One electron on the bare nuclei of C₅H₈O (SMILES CC(=O)C1CC1)

The 14 nuclei of C₅H₈O are fixed by this idealized Z-matrix, in bohr and degrees:
C1
C2 C1 2.84
O3 C2 2.32 C1 123
C4 C2 2.82 C1 115.5 O3 180
C5 C4 2.85 C2 120.1 C1 −145
C6 C5 2.84 C4 60.2 C2 −109
H7 C1 2.07 C2 109.6 O3 0
H8 C1 2.07 C2 109.7 O3 −119
H9 C1 2.07 C2 109.7 O3 119
H10 C4 2.05 C2 114.4 C1 0
H11 C5 2.05 C4 118.1 C6 −108
H12 C5 2.05 C4 118.4 C6 107
H13 C6 2.05 C4 118.5 C5 −107
H14 C6 2.05 C4 118.1 C5 108
One nonrelativistic electron in ℝ³ has H = −½Δ − Σ Zᵢ/rᵢ in atomic units. We enclose the deepest levels of this ion, C₅H₈O⁴⁵⁺.

Bounds are rounded outwards (lower ones down, upper ones up). Percentages come from the printed numbers.

Near a nucleus Z, the other 13 attract by Φ + U₁ + U₂ + …, where the multipole Uₗ has the angular mean square (Mₗrˡ)²/(2l+1), so M₁ is the field. Its 1s level should be near e = −Z²/2 − Φ. Distances are shown rounded, but all sums use them unrounded.
C1: Φ = 6/2.84 + 8/4.54 + 6/4.79 + 6/7.28 + 6/7.27 + 3×1/2.07 + 1/4.94 + 1/8.60 + 1/7.85 + 1/7.84 + 1/8.59 ≈ 8.917, so e ≈ −26.917. The fields, 0.74 from C2, 0.39 from O3, 0.26 from C4, 0.23 from H7 and 9 more, combine to M₁ = 1.36; M₂ = 0.272 and M₃ = 0.204.
C2: Φ = 6/2.84 + 8/2.32 + 6/2.82 + 2×6/4.91 + 3×1/4.04 + 1/4.11 + 2×1/6.60 + 1/5.28 + 1/5.27 ≈ 11.801, so e ≈ −29.801. The fields, 1.5 from O3, 0.75 from C4, 0.74 from C1, 0.25 from C6 and 9 more, combine to M₁ = 0.704; M₂ = 0.700 and M₃ = 0.387.
O3: Φ = 6/4.54 + 6/2.32 + 6/4.49 + 6/5.64 + 6/5.63 + 1/4.80 + 2×1/5.86 + 1/6.21 + 1/7.59 + 1/5.21 + 1/5.19 + 1/7.58 ≈ 8.731, so e ≈ −40.731. The fields, 1.1 from C2, 0.30 from C4, 0.29 from C1, 0.19 from C6 and 9 more, combine to M₁ = 1.97; M₂ = 0.558 and M₃ = 0.210.
C4: Φ = 6/4.79 + 6/2.82 + 8/4.49 + 2×6/2.85 + 1/6.54 + 2×1/5.30 + 1/2.05 + 1/4.22 + 3×1/4.23 ≈ 11.335, so e ≈ −29.335. The fields, 0.75 from C2, 0.74 from C5, 0.74 from C6, 0.40 from O3 and 9 more, combine to M₁ = 1.05; M₂ = 0.436 and M₃ = 0.233.
C5: Φ = 6/7.28 + 6/4.91 + 8/5.64 + 6/2.85 + 6/2.84 + 1/8.82 + 1/7.47 + 1/8.09 + 1/4.18 + 2×1/2.05 + 1/4.20 + 1/4.21 ≈ 9.743, so e ≈ −27.743. The fields, 0.74 from C6, 0.74 from C4, 0.25 from O3, 0.25 from C2 and 9 more, combine to M₁ = 1.60; M₂ = 0.341 and M₃ = 0.190.
C6: Φ = 6/7.27 + 6/4.91 + 8/5.63 + 6/2.85 + 6/2.84 + 1/8.81 + 1/8.09 + 1/7.47 + 1/4.19 + 1/4.21 + 1/4.20 + 2×1/2.05 ≈ 9.745, so e ≈ −27.745. The fields, 0.74 from C5, 0.74 from C4, 0.25 from O3, 0.25 from C2 and 9 more, combine to M₁ = 1.60; M₂ = 0.340 and M₃ = 0.190.

Cutting space into disjoint balls and their exterior, with Neumann conditions, lowers every level. For a nucleus alone in a ball of radius d, the slopes of hydrogen's regular s and p solutions at Zd give floors, in units of Z²: O (d = 1) has its first two levels above −0.501×64 and −0.159×64; C (d = 0.9) has its first two levels above −0.504×36 and −0.183×36; H (d = 0.6) has no level under −2.557. In C2's ball the others attract by at most Σ Z/(distance − 0.9) ≈ 6/1.94 + 8/1.42 + 6/1.92 + 2×6/4.01 + 3×1/3.14 + 1/3.21 + 2×1/5.70 + 1/4.38 + 1/4.37, which rounds up to 17.0. The exterior's potential is harmonic, so it is lowest on some ball's surface. For each ball, here are that attraction, the floors under its first two levels, and the floor under the potential on its surface.
ball | others | first | second | surface
C1 | 12.1 | −30.3 | −18.7 | −18.8
C2 | 17.0 | −35.2 | −23.6 | −23.7
O3 | 12.2 | −44.3 | −22.4 | −20.2
C4 | 15.8 | −34.0 | −22.4 | −22.5
C5, C6 | 13.4 | −31.6 | −20.0 | −20.1
H10 (the worst H) | 13.5 | −16.1 | – | −15.2
So at most 6 levels lie under ρ = −23.7, set by C2's surface, and the ground energy is at least −44.3, against −1058 for the united atom.

With that count, Temple's lower bound lies about σ²/(−23.7 − e) under the energy of a trial function with variance σ². A plain 1s has σ² ≈ M₁²/Z² + 9M₂²/2Z⁴ + 45M₃²/Z⁶. The factor 1 + Σ Uₗ(1/(lZ²) + r/((l+1)Z)), over l ≤ L, cancels those multipoles and gains about 9M₁²/4Z⁴ + 15M₂²/2Z⁶ + 525M₃²/8Z⁸.
C1: σ² ≈ 1.36²/36 + 0.272²/288 + 0.204²/1037 ≈ 0.052, and with every remainder bounded it is at most 0.053, costing 0.053/3.22 = 0.016. Polarizing gains 0.0032 + 1.2×10⁻⁵ + 1.6×10⁻⁶, and leaves σ² ≤ 0.00063, 0.00017, 0.00011 for L = 1, 2, 3.
C2: σ² ≈ 0.704²/36 + 0.700²/288 + 0.387²/1037 ≈ 0.016, and with every remainder bounded it is at most 0.016, costing 0.016/6.10 = 0.0026. Polarizing gains 0.00086 + 7.9×10⁻⁵ + 5.9×10⁻⁶, and leaves σ² ≤ 0.0021, 0.00022, 3.6×10⁻⁵ for L = 1, 2, 3.
O3: σ² ≈ 1.97²/64 + 0.558²/910 + 0.210²/5825 ≈ 0.061, and with every remainder bounded it is at most 0.061, costing 0.061/17.0 = 0.0036. Polarizing gains 0.0021 + 8.9×10⁻⁶ + 1.7×10⁻⁷, and leaves σ² ≤ 0.00053, 4.8×10⁻⁵, 3.7×10⁻⁵ for L = 1, 2, 3.
C4: σ² ≈ 1.05²/36 + 0.436²/288 + 0.233²/1037 ≈ 0.031, and with every remainder bounded it is at most 0.032, costing 0.032/5.64 = 0.0057. Polarizing gains 0.0019 + 3.1×10⁻⁵ + 2.1×10⁻⁶, and leaves σ² ≤ 0.00077, 0.00011, 3.8×10⁻⁵ for L = 1, 2, 3.
C5: σ² ≈ 1.60²/36 + 0.341²/288 + 0.190²/1037 ≈ 0.072, and with every remainder bounded it is at most 0.073, costing 0.073/4.04 = 0.018. Polarizing gains 0.0044 + 1.9×10⁻⁵ + 1.4×10⁻⁶, and leaves σ² ≤ 0.00096, 0.00023, 0.00019 for L = 1, 2, 3.
C6: σ² ≈ 1.60²/36 + 0.340²/288 + 0.190²/1037 ≈ 0.072, and with every remainder bounded it is at most 0.073, costing 0.073/4.05 = 0.018. Polarizing gains 0.0044 + 1.9×10⁻⁵ + 1.4×10⁻⁶, and leaves σ² ≤ 0.00096, 0.00023, 0.00019 for L = 1, 2, 3.

Lehmann's method treats the 6 functions together: if (H−λ)(H−ρ) is negative on the span of m of them, m levels lie between λ and ρ. Terms between sites are bounded by Cauchy–Schwarz. This and Ritz's upper bounds take 0.9 s of interval arithmetic. The table has each level's enclosure without polarization, its widths before rounding as L grows, and the best enclosure.
level | near | L=0 | widths at L=1, 2, 3 | best | width/Φ
1 | O3 | [−40.7348, −40.7311] | 3×10⁻⁵, 3×10⁻⁶, 2×10⁻⁶ | [−40.733275, −40.733272] | 3×10⁻⁵%
2 | C2 | [−29.8034, −29.8007] | 0.0003, 4×10⁻⁵, 7×10⁻⁶ | [−29.801663, −29.801655] | 7×10⁻⁵%
3 | C4 | [−29.3404, −29.3347] | 0.0001, 2×10⁻⁵, 7×10⁻⁶ | [−29.336666, −29.336658] | 7×10⁻⁵%
4 | C6 | [−27.763, −27.744] | 0.0004, 0.0002, 0.0002 | [−27.7494, −27.7491] | 0.003%
5 | C5 | [−27.761, −27.742] | 0.0004, 0.0002, 0.0002 | [−27.7476, −27.7473] | 0.003%
6 | C1 | [−26.933, −26.916] | 0.0002, 5×10⁻⁵, 3×10⁻⁵ | [−26.91990, −26.91986] | 0.0004%

Only the rounding of the Z-matrix makes Φ differ within {C5, C6}, which symmetry would make equivalent. The C levels spread over at least 2.88, from C2 up to C1. To more digits C6's e is in [−27.7446040, −27.7446039], so level 4 lies between 0.00449 and 0.00480 below it. The balls' −44.3 was 8.8% too low.